A donor at the centre of a square quantum well in a magnetic field

An electron between hard walls at z = 0 and 1 has H = ½(p + A)² − 1/r, with r measured from z = 0.5 on the axis, and A = 2.5(−y, x), in effective atomic units. In the continuum, enclose E, the lowest level with L_z = 0 that is even about the midplane, measured from ½π² + 2.5.

Bounds are rounded outwards (lower ones down, upper ones up), with the costs Δ rounded down, and θ and the lowest K up. Percentages come from the printed bounds, and the one after “at most” is rounded up.

With ρ the distance in the plane, 1/r ≤ 1/ρ, and dropping the diamagnetic term gives the two-dimensional level n = 1/2, E ≥ −2 − 2.5, the last term being B(L_z − 1)/2.

Subband n is sin(nπz). The next six subbands of even parity, 3, 5, 7, 9, 11 and 13, cost 8, 24, 48, 80, 120 and 168 times ½π² more than the lowest, or at least Δ = 39.4, 118, 236, 394, 592 and 829. Hydrogen's ground state and the diamagnetic inequality give ⟨1/r⟩ ≤ √(2⟨K⟩) for the whole kinetic energy K. The ratio of that bound to K's excess over the threshold falls as K grows. So in the higher subbands it is greatest at their lowest K, about 47, where it's √94/39.4 ≤ θ = 0.25. So 0.75Δ is left after the attraction. Let V(ρ) be the elements of 1/r from the lowest subband, with V₁ the diagonal one. Keeping that subband alone, the planar well of depth V₁ bounds E from above. Completing a square with each higher subband's remaining cost gives the deeper well W = V₁ + ΣV²/(0.75Δ), which bounds it from below. The table shows three of the V. Its W sums five, unrounded, and charges the rest of the variance to the sixth Δ.
ρ | 1/ρ | V₁ | V to 3 | V to 5 | V to 7 | variance of 1/r | W | 0.86/ρ − 0.2 + 3.125ρ²
0.04 | 25.0 | 9.66 | −5.0 | 3.0 | −2.1 | 43 | 10.7 | 21.3
0.06 | 16.7 | 8.11 | −3.6 | 1.9 | −1.1 | 19 | 8.61 | 14.1
0.08 | 12.5 | 7.05 | −2.8 | 1.2 | −0.66 | 9.8 | 7.33 | 10.6
0.1 | 10.0 | 6.25 | −2.2 | 0.83 | −0.39 | 5.6 | 6.42 | 8.43
0.2 | 5.00 | 4.01 | −0.80 | 0.13 | −0.044 | 0.66 | 4.03 | 4.23
0.3 | 3.33 | 2.94 | −0.37 | 0.016 | −0.010 | 0.14 | 2.94 | 2.95
0.4 | 2.50 | 2.31 | −0.19 | −0.0055 | −0.0052 | 0.038 | 2.31 | 2.45
0.5 | 2.00 | 1.89 | −0.11 | −0.0082 | −0.0036 | 0.013 | 1.89 | 2.30
0.8 | 1.25 | 1.22 | −0.033 | −0.0044 | −0.0015 | 0.0011 | 1.22 | 2.88
1 | 1.00 | 0.985 | −0.017 | −0.0026 | −9.0e-4 | 3.1e-4 | 0.985 | 3.79
The last column is proved to exceed W, so E ≥ −2.5 + 0.2 − 0.86²/(2·0.5²) ≥ −3.78. The mean squared separation along z is 1·(1/12 − 0.5/π²) ≈ 0.03267, so far out V₁ ≈ 1/ρ − 0.0163/ρ³.

Fine staircases put V₁'s level between −2.4849 and −2.4720, so E ≤ −2.4720. All the V² add up to the variance of 1/r in the lowest subband, so W's sum can stop after a few terms, with the remainder charged to the next Δ:
terms | next Δ | lower | gap/binding | seconds
0 | 39.4 | −2.5566 | 3.4% | 0.4
1 | 118 | −2.5331 | 2.5% | 0.4
2 | 236 | −2.5292 | 2.3% | 0.4
3 | 394 | −2.5280 | 2.3% | 0.4
5 | 829 | −2.5273 | 2.2% | 0.4
So one subband misses at most 2.3% of the binding energy, which is taken at the upper bound. The staircases' own error is 23% of the last gap.

The one-subband state has ⟨ρ⟩ ≈ 0.455 and ⟨V₁⟩ ≈ 2.72, and ⟨V²⟩/Δ is 1.1/39.4 ≈ 0.028 for 3, 0.32/118 ≈ 0.0027 for 5, 0.16/236 ≈ 6.8e-4 for 7, 0.096/394 ≈ 2.4e-4 for 9 and 0.064/592 ≈ 1.1e-4 for 11 (uncertified).

Moving the donor (at the centre only odd n couple):
its z | θ | lower | upper | gap/binding
0.5 | 0.25 | −2.5273 | −2.4720 | 2.2%
0.375 | 0.46 | −2.476 | −2.351 | 5.3%
0.25 | 0.46 | −2.201 | −2.059 | 6.9%
0.125 | 0.46 | −1.8034 | −1.7301 | 4.2%
0 | 0.46 | −1.4898 | −1.4592 | 2.1%
−0.25 | 0.46 | −1.1176 | −1.1044 | 1.2%